Sharing the kinetic energy among the terms of the potential 0.5r + r⁶ in four dimensions

In the continuum in four dimensions, H = −∇² + V(r) (ħ = 1, mass ½), with V(r) = 0.5r + r⁶. Bound the lowest level E for ℓ = 0, ℓ = 2 and ℓ = 4 by splitting H into two one-term problems. Errors, in brackets, are relative to the kinetic energy.

Bounds are rounded outwards (lower ones down, upper ones up), and the scaled levels ε are rounded down. Errors come from the printed numbers.

Give each term a share x of T = −∇². The lowest level of a sum is at least the sum of the lowest levels, which by scaling are 0.5^(2/3) x^(1/3) ε for 0.5r and x^(3/4) ε for r⁶. Each ε is the level for coefficients of unit size. It depends on λ, where the centrifugal term is (λ² − ¼)/r². Validated node counts bound ε from below. The best shares make ⟨T⟩ equal in the pieces' own ground states. Next, λ²/r² can have its own shares y, so that a piece's kinetic part is proportional to x(−d²/dr² − 1/(4r²)) + yλ²/r², and its own λ is λ√(y/x). The best y make the pieces agree on ⟨1/r²⟩ too. Moments are uncertified, as is a piece's slack, which is its energy in the true state minus its lowest level. Errors are measured from the middle of the true level's interval.

For ℓ = 0, λ = 1, and the true level has 6.74144 < E < 6.74145, ⟨T⟩ ≈ 4.78 and ⟨1/r²⟩ ≈ 2.11. With ε = 2.87209 and 6.29849, equal shares give 1.436 + 3.745, or E ≥ 5.18 (33%), and ⟨T⟩ ≈ 0.957 and 5.62. Shares 0.0448 and 0.9552 give 0.6426 + 6.0857, or E ≥ 6.728 (0.28%), with ⟨T⟩ ≈ 4.78 and 4.78, and ⟨1/r²⟩ ≈ 2.54 and 2.09. With both kinds of share:
term | x | y | own λ | ε | level | ⟨1/r²⟩ | share of slack
0.5r | 0.031 | 0.064 | 1.4368 | 3.30147 | 0.65334 | 2.11 | 97%
r⁶ | 0.969 | 0.936 | 0.98282 | 6.22762 | 6.08226 | 2.11 | 3%
This sums to E ≥ 6.7356 (0.12%), so y removes 57% of the error. The radial function exp(−½(r/b)²) has ⟨H⟩ ≈ 2/b² + 0.66467b + 24b⁶. At b = 0.635 that is 4.960 + 0.422 + 1.573, so E ≤ 6.96 (4.6%). The radial function exp(−½(r/b)^2.7) has ⟨H⟩ ≈ 3.28431/b² + 0.534097b + 4.72891b⁶. At b = 0.828 that is 4.7905 + 0.4422 + 1.5239, so E ≤ 6.757 (0.33%).

For ℓ = 2, λ = 3, and the true level has 16.61852 < E < 16.61853, ⟨T⟩ ≈ 12.1 and ⟨1/r²⟩ ≈ 0.933. With ε = 4.65816 and 16.0508, equal shares give 2.33 + 9.54, or E ≥ 11.8 (40%), and ⟨T⟩ ≈ 1.55 and 14.3. Shares 0.023 and 0.977 give 0.8345 + 15.7731, or E ≥ 16.607 (0.095%), with ⟨T⟩ ≈ 12.1 and 12.1, and ⟨1/r²⟩ ≈ 1.04 and 0.931. With both kinds of share:
term | x | y | own λ | ε | level | ⟨1/r²⟩
0.5r | 0.012 | 0.0282 | 4.5989 | 5.86534 | 0.84593 | 0.934
r⁶ | 0.988 | 0.9718 | 2.9753 | 15.9139 | 15.77046 | 0.933
This sums to E ≥ 16.6163 (0.018%), so y removes 81% of the error. The radial function r² exp(−½(r/b)^2.7) has ⟨H⟩ ≈ 7.52876/b² + 0.718492b + 16.4688b⁶. At b = 0.788 that is 12.1247 + 0.5662 + 3.9429, so E ≤ 16.634 (0.13%).

For ℓ = 4, λ = 5, and the true level has 28.96097 < E < 28.96098, ⟨T⟩ ≈ 21.3 and ⟨1/r²⟩ ≈ 0.671. With ε = 6.14867 and 28.3157, equal shares give 3.07 + 16.84, or E ≥ 19.9 (43%), and ⟨T⟩ ≈ 2.05 and 25.3. Shares 0.0149 and 0.9851 give 0.95314 + 27.99868, or E ≥ 28.9518 (0.043%), with ⟨T⟩ ≈ 21.3 and 21.3, and ⟨1/r²⟩ ≈ 0.726 and 0.670. With both kinds of share:
term | x | y | own λ | ε | level | ⟨1/r²⟩
0.5r | 0.0071 | 0.0172 | 7.7822 | 7.96357 | 0.96422 | 0.672
r⁶ | 0.9929 | 0.9828 | 4.9745 | 28.1456 | 27.99559 | 0.671
This sums to E ≥ 28.9598 (0.0055%), so y removes 87% of the error. The radial function r⁴ exp(−½(r/b)^2.8) has ⟨H⟩ ≈ 13.2554/b² + 0.818381b + 29.1655b⁶. At b = 0.788 that is 21.3472 + 0.6449 + 6.9828, so E ≤ 28.975 (0.066%).